Three different atoms in a one-dimensional trap

Atoms A, B and C of masses 2, 1 and 1 move on a continuous line, each in a harmonic trap with ħ = ω = 1. Pairs repel by gδ(x − x′), with g(AB) = 3, g(AC) = 10 and g(BC) = 1. E is the lowest level of odd parity of the internal motion, without the centre of mass's ½.

Bounds are rounded outwards (lower ones down, upper ones up). Gaps come from the printed numbers.

In mass-scaled coordinates this is a plane oscillator, where a pair of reduced mass μ makes a δ line of strength γ = g√μ: 3√(2/3) = 2.4495 for AB, 10√(2/3) = 8.1650 for AC and 1√(1/2) = 0.70711 for BC. Each ordering fills a wedge of angle φ, with cos²φ = (2/3) × (2/3)/2² = 1/9 (70.529°) for BAC, cos²φ = (2/3) × (1/2)/1² = 1/3 (54.736°) for ABC and cos²φ = (2/3) × (1/2)/1² = 1/3 (54.736°) for ACB. Free levels are 2, 2, 4, 4, 4, 4, 6, 6, …, and hard cores on all three pairs give 1 + 180°/70.529° in BAC, so 2 ≤ E ≤ 3.553.

In the free states with (1, 0) and (0, 1) quanta along and across AB, √π V = 2.4495 × [[1, 0], [0, 0]] + 8.1650 × [[1/9, 0.3143], [0.3143, 8/9]] + 0.70711 × [[1/3, −0.4714], [−0.4714, 2/3]] ≈ [[3.592, 2.233], [2.233, 7.729]], with eigenvalues 2.617 and 8.704, so first order estimates 2 + 2.617/√π = 3.476.

Weinstein weakens each line by letting it act on only n Hermite modes. With G their free resolvent, each negative eigenvalue of 1/γ + G(ε) is a level lifted above ε. Take ε = 2.81 and the mode x exp(−x²/2), which leaves 1.31 for the motion across. On one line G = Γ(−0.405)/2Γ(0.095) = −0.1846. Between lines whose directions differ by θ, √π G = Σⱼ C(2j, j) 4⁻ʲ cos²ʲ⁻¹θ (cos²θ − 2j sin²θ)/(2j + 2 − ε):
AB and AC, θ = 70.529°: √(1/9) × [−1/0.81 − (5/6)/1.19 − (31/216)/3.19 − (235/11664)/5.19 − 0.00263/7.19 + …], so the whole series gives G = −0.3731
AB and BC, θ = 54.736°: √(1/3) × [−1/0.81 − (1/2)/1.19 − (7/24)/3.19 − (55/432)/5.19 − (175/3456)/7.19 + …], so G = −0.5801
AC and BC, θ = 180° − 54.736°: −√(1/3) × [−1/0.81 − (1/2)/1.19 − (7/24)/3.19 − (55/432)/5.19 − (175/3456)/7.19 + …], so G = 0.5801.
On AB, AC and BC, 1/γ + G = [[0.4082 − 0.1846, −0.3731, −0.5801], [−0.3731, 0.1225 − 0.1846, 0.5801], [−0.5801, 0.5801, 1.4142 − 0.1846]], with eigenvalues −0.347, −0.014 and 1.75. Of two free levels under 2.81, none can stay, so E ≥ 2.81. At 2.86, [[0.276, −0.366, −0.563], [−0.366, −0.009, 0.563], [−0.563, 0.563, 1.282]] lifts one of two, too few.

Rayleigh–Ritz with polynomials in each wedge's polar coordinates gives upper bounds. Gaps are relative to the shift from 2, about 0.836.
n | trial functions | lower | upper | gap | time
1 | 6 | 2.81 | 3.00 | 23% | 0.11 s
2 | 18 | 2.8343 | 2.8371 | 0.33% | 0.12 s
4 | 60 | 2.83569 | 2.83592 | 0.028% | 0.16 s
8 | 126 | 2.835870 | 2.835907 | 0.0044% | 0.22 s
16 | 270 | 2.8358992 | 2.8359056 | 0.00077% | 0.42 s
32 | 432 | 2.8359043 | 2.8359056 | 0.00016% | 1.1 s
So 2.8359043 ≤ E ≤ 2.8359056. Eight modes give 2.171 without AB (whose trial ⟨V⟩ is 0.214), 2.160 without AC (whose trial ⟨V⟩ is 0.006) and 2.453 without BC (whose trial ⟨V⟩ is 0.276).

The same methods enclose the other low levels of this symmetry.
level | free | bounds (lower at n = 8) | all cores hard
second | 2 | [3.207616, 3.207667] | 1 + 180°/54.736° ≈ 4.289 in ABC
third | 4 | [4.128604, 4.128608] | 1 + 180°/54.736° ≈ 4.289 in ACB
fourth | 4 | [4.75589, 4.75601] | 3 + 180°/70.529° ≈ 5.552 in BAC
fifth | 4 | [5.14912, 5.14933] | 1 + 360°/70.529° ≈ 6.104 in BAC
sixth | 4 | [5.471553, 5.471557] | 3 + 180°/54.736° ≈ 6.289 in ABC

Scaling all couplings:
g(AB), g(AC), g(BC) | lower at n = 16 | upper
0.3, 1, 0.1 | 2.1367536 | 2.1367537
1.5, 5, 0.5 | 2.5291249 | 2.5291271
6, 20, 2 | 3.198127 | 3.198139
30, 100, 10 | 3.509950 | 3.509963